Solvable potentials from below for a cosh-type well in three-dimensional hyperbolic space

A particle in three-dimensional hyperbolic space of curvature −1 has H = −∇² + V with V = (1/4) cosh⁴r − 10 sech⁶r (ħ²/2m = 1), where r is the distance from a fixed point. E₀ < E₁ < … are its levels among radial states. Bound the first levels from below, each by its own solvable potential, and enclose the spacing E₁ − E₀.

Bounds are rounded outwards (lower ones down, upper ones up). Percentages and bounds on E₁ − E₀ come from the rounded numbers as printed.

Here ∇²ψ = ψ″ + 2ψ′ coth r, with weight sinh²r. Put y = sech²r ∈ (0, 1], so that y′ = −2y tanh r, tanh²r = 1 − y and V = 1/(4y²) − 10y³.

By the min–max principle, V ≥ V₀ + C everywhere puts each level at least C above the matching level of V₀. The best V₀ can differ for each n.

Level n = 0. The Pöschl–Teller potential V₀ = −154y/9 has levels eₙ = 1 − (8/3 − 2n)² for n < 4/3, and a continuum from 1. Since
  y²(V − V₀ − 265/36) = 1/4 − 265y²/36 + 154y³/9 − 10y⁵ = (1 − y)[(y − 1/3)²(17/9 + 50y/3 + 10y²) + (y − 37/216)² + 503/46656] ≥ 0
min–max gives E₀ ≥ −55/9 + 265/36 = 5/4.

Level n = 1. The Pöschl–Teller potential V₀ = −20y has levels eₙ = 1 − (3 − 2n)² for n < 3/2, and a continuum from 1. Since
  y²(V − V₀ − 25/3) = 1/4 − 25y²/3 + 20y³ − 10y⁵ = y(y − 1/3)²(1 − y)(50/3 + 10y) + (95/27)(y − 5/19)² + 13/2052 ≥ 0
min–max gives E₁ ≥ 25/3.

Level n = 2. The Pöschl–Teller potential V₀ = −56y has levels eₙ = 1 − (6 − 2n)² for n < 3, and a continuum from 1. Since
  y²(V − V₀ − 83/5) = 1/4 − 83y²/5 + 56y³ − 10y⁵ = (y − 1/5)²[y(1 − y)(14 + 10y) + 204y/5 + 137/25] + 77/2500 ≥ 0
min–max gives E₂ ≥ −3 + 83/5 = 68/5.

Upper bounds. The eigenvalues of H on any two-dimensional subspace, its Ritz values, lie above E₀ and E₁ in turn. Take φ = sech⁴r and the orthogonal χ = (y − 2/3)φ. Matrix elements are taken as (g, Hh) = ∫(g′h′ + Vgh). Averaging over the normalized φ², ⟨yⁿ⁺¹⟩/⟨yⁿ⟩ = 2(n + 3)/(2n + 9), so ⟨1/y²⟩ = 35/8, ⟨1/y⟩ = 7/4, ⟨y⟩ = 2/3, ⟨y²⟩ = 16/33, ⟨y³⟩ = 160/429, ⟨y⁴⟩ = 128/429 and ⟨y⁵⟩ = 1792/7293. Then
  (φ, Hφ) = ⟨1/(4y²) + 16 − 16y − 10y³⟩ = 35/32 + 16 − 32/3 − 1600/429 = 37031/13728
  (φ, Hχ) = ⟨−1/(6y²) + 1/(4y) − 32/3 + 104y/3 − 24y² + 20y³/3 − 10y⁴⟩ = −35/48 + 7/16 − 32/3 + 208/9 − 128/11 + 3200/1287 − 1280/429 = 197/10296
  (χ, Hχ) = ⟨1/(9y²) − 1/(3y) + 265/36 − 352y/9 + 68y² − 364y³/9 + 40y⁴/3 − 10y⁵⟩ = 35/72 − 7/12 + 265/36 − 704/27 + 1088/33 − 4480/297 + 5120/1287 − 17920/7293 = 24091/40392
  ‖χ‖² = ⟨4/9 − 4y/3 + y²⟩ = 4/9 − 8/9 + 16/33 = 4/99
The Ritz values solve (E − 37031/13728)(E − 24091/1632) = 38809/4283136, so E₀ ≤ 339545/38896 − √((1407743/233376)² + 38809/4283136) < 2.7 and E₁ ≤ 339545/38896 + √((1407743/233376)² + 38809/4283136) < 14.8.

So 1.2 ≤ E₀ ≤ 2.7 and 8.3 ≤ E₁ ≤ 14.8, which gives 5.6 ≤ E₁ − E₀ ≤ 13.6. Numerically (not certified) the levels are 2.52, 12.43 and 25.65, so the lower bounds 1.2, 8.3 and 13.6 miss by 13%, 42% and 122% of the first spacing.